13 repelling beads joined by 15 springs

Classical beads a to m move in three dimensions. Each of the springs ab, bc, cd, ch, de, di, ef, el, fg, fi, gh, gj, hi, jk, lm has the energy r²/2, and each of the 78 pairs of beads adds 1/r², r being their distance. Springs can cross. Enclose the lowest energy E₀.

Bounds are rounded outwards (lower ones down, upper ones up), the best c down, and energies in other dimensions up. Gaps come from the printed bounds.

For any w > 0, 1/r² ≥ m(w) − wr²/2 with m = √(2w), and equality at w = 2/r⁴. Giving each pair a weight w leaves Σ m(w) plus a quadratic form in the positions, with the matrix Ω = L − L(w), where L is the springs' graph Laplacian and L(w) that of the weights. So Ω ⪰ 0 proves E₀ ≥ Σ m(w).

Equal weights. The degrees are 1, 2, 3, 3, 3, 3, 3, 3, 3, 2, 1, 2, 1, and det(λ − L) = λ(λ² − 4λ + 2)(λ² − 8λ + 13)(λ⁴ − 9λ³ + 26λ² − 26λ + 5)². Its lowest nonzero root, 0.2492, must cover the eigenvalue 13w of L(w), so w = 0.01916 (rounded down) and E₀ ≥ 15.26.

Paths. There are 15, 18, 18, 15, 9, 3 pairs at graph distances D = 1, 2, 3, 4, 5, 6. Try w = c/D⁴. By Cauchy–Schwarz a pair's r² is at most D times the sum of r² along a shortest path, so it loads each spring there by c/D³, shared equally among such paths. The loads, divided by c, are
bc el gj: 1 + 3/8 + 5/27 + 6/64 + 5/125 + 2/216 = 1.7032
cd ch de ef fg gh: 1 + 3/8 + (9/2)/27 + (9/2)/64 + 3/125 + 1/216 = 1.6406
di fi hi: 1 + 2/8 + 2/27 + 2/64 + 1/125 = 1.3633
ab jk lm: 1 + 1/8 + 2/27 + 3/64 + 3/125 + 2/216 = 1.2792
Loads up to 1 keep Ω ⪰ 0, so c ≈ 0.5871. The unrounded c gives m ≈ 1.0836, 0.2709, 0.1204, 0.0677, 0.0433, 0.0301 and E₀ ≥ 24.79. Testing Ω directly allows c = 0.6628, for 26.34.

Free weights. E is convex in the Gram matrix of the beads, so its minimum in 12 dimensions is easy to find, and its unrounded distances give the best w, here rounded down.
pairs | D | r | w | m
ab jk lm | 1 | 1.260 | 0.792 | 1.25857
bc el gj | 1 | 1.390 | 0.535 | 1.03441
cd ch de ef fg gh | 1 | 1.440 | 0.465 | 0.96437
di fi hi | 1 | 1.287 | 0.728 | 1.20665
ac em gk | 2 | 2.651 | 0.0405 | 0.28460
bd bh dl fj fl hj | 2 | 2.650 | 0.0405 | 0.28460
ce cg eg | 2 | 2.783 | 0.0333 | 0.25807
ci ei gi | 2 | 1.849 | 0.171 | 0.58481
df dh fh | 2 | 1.890 | 0.156 | 0.55857
ad ah dm fk fm hk | 3 | 3.853 | 0.00907 | 0.13468
be bg cj cl ej gl | 3 | 4.035 | 0.00754 | 0.12280
bi ij il | 3 | 3.190 | 0.0193 | 0.19647
cf dg eh | 3 | 2.708 | 0.0372 | 0.27276
ae ag ck cm ek gm | 4 | 5.233 | 0.00266 | 0.07294
ai ik im | 4 | 4.430 | 0.00519 | 0.10188
bf dj hl | 4 | 4.095 | 0.00711 | 0.11925
bj bl jl | 4 | 5.158 | 0.00282 | 0.07510
af dk hm | 5 | 5.355 | 0.00243 | 0.06971
aj al bk bm jm kl | 5 | 6.270 | 0.00129 | 0.05079
ak am km | 6 | 7.315 | 0.000698 | 0.03736
Ω has the diagonal 0.132, 0.542, 1.199, 0.884, 1.199, 0.884, 1.199, 0.884, 0.23, 0.542, 0.132, 0.542, 0.132, and exact elimination finds only the positive pivots 0.132, 0.216, 0.440, 0.438, 0.656, 0.629, 0.710, 0.02, 0.004, 0.134, 0.0006, 0.007. So E₀ ≥ 27.955. Weights of 14 digits (0.02 s) give 27.971330, and with the best of 150 descents in 3D,
27.971330 ≤ E₀ ≤ 27.971331.

Relative to the upper bound, the gap is 45% with equal weights, 11% with paths, 5.8% with the best c and under 0.0001% with free weights. The relaxed optimum spans 3 dimensions (numerically), with Σx² = 45.7, 45.7, 1.68 along its principal axes. The best energies found in 1D (45.0133) and in 2D (28.1077) obey the same bound.